Is there a gap in a chain of 2 species with biased exchange?

Each site of an infinite chain has the states |0⟩, |1⟩, and H = Σhᵢ, where hᵢ acts on 2 consecutive sites as P₁, the projector on
P₁: 2|01⟩ − 3|10⟩
Bound Δ, the infimum of the positive spectrum over all finite defects and domain walls between zero-energy states.

All bounds are rounded outwards (lower ones down, upper ones up). The percentage after “at least” comes from the printed bounds, and is rounded down.

The moves conserve the count N(1). Up to period 3, the repeating patterns on which no term acts are 0 and 1.

Upper bounds. H maps a finite defect in such patterns only to other shapes and positions of it, and any positive level among these is at least Δ (z is the Bloch phase per step, tried at ±1). A search of hundreds of defects for low levels gave this example:
- …000 1 000… only hops, in steps of 1. On it 13H = 13 − 6z − 6z⁻¹. At z = 1 this is 1/13.

On 3 sites, h₁+h₂ splits the strings on which it acts into connected classes:
001 010 100 (and 1 more with this spectrum): [[4,−6,0], [−6,13,−6], [0,−6,9]]/13, eigenvalues 0, 7/13, 19/13

On 4 sites, h₁+h₂+h₃ has these classes:
0001 0010 0100 1000 (and 1 more with this spectrum): [[4,−6,0,0], [−6,13,−6,0], [0,−6,13,−6], [0,0,−6,9]]/13, characteristic polynomial x(x − 1)(169x² − 338x + 97), eigenvalues 0, (13 − 6√2)/13, 1, (13 + 6√2)/13
0011 0101 0110 1001 1010 1100: [[4,−6,0,0,0,0], [−6,17,−6,−6,0,0], [0,−6,13,0,−6,0], [0,−6,0,13,−6,0], [0,0,−6,−6,22,−6], [0,0,0,0,−6,9]]/13, characteristic polynomial x(x − 1)(169x² − 338x + 97)(169x² − 507x + 266), eigenvalues 0, (13 − 6√2)/13, (39 − √457)/26, 1, (13 + 6√2)/13, …

Lower bounds. Let εₘ be the least nonzero level of m consecutive terms with open ends. Terms more than 1 apart commute, so their products are ≥ 0, and ‖h‖ ≤ 1. Squaring the block and adding its translates, as Knabe did, then gives Δ ≥ (mεₘ − 1)/(m − 1). A semidefinite program also finds a γ for which H² − γH splits into positive m-term pieces and positive distant products, so Δ ≥ γ.
m | largest matrix | εₘ ≥ | in the class of | Knabe | unknowns in the program | γ | seconds
2 | 3 | 7/13 | 001 | 1/13 | 1 | 1/13 | 0.01
3 | 6 | 0.3472 | 0001 | 0.0208 | – | not run | <0.01
4 | 10 | 0.2532 | 00001 | 0.00426 | – | not run | <0.01
5 | 20 | 0.2005 | 000001 | 0.000625 | – | not run | <0.01
6 | 35 | 0.1683 | 0000001 | 0.00196 | – | not run | 0.01
7 | 70 | 0.1471 | 00000001 | 0.00495 | – | not run | 0.02
8 | 126 | 0.1325 | 000000001 | 3/350 | – | not run | 0.05
9 | 252 | 0.1221 | 0000000001 | 0.0123 | – | not run | 0.1

A short certificate, checked exactly, is M = {h₁,h₂} + (6/13)h₁ + (6/13)h₂ ≥ 0, with h² = h. The anticommutators have total weight 1 at distance 1, as in H², and farther terms commute and have products ≥ 0. So the translates of M add up to at most H² − (1/13)H, and Δ ≥ 1/13. On each class of connected states on which a term acts, M is
001 010 100 (and 1 more with this spectrum): [[24,−60,36], [−60,150,−90], [36,−90,54]]/169, eigenvalues 0 (×2), 228/169

The certificate meets the defect's level, so Δ = 1/13 exactly. The level ε₉ exceeds Δ by at least 58%.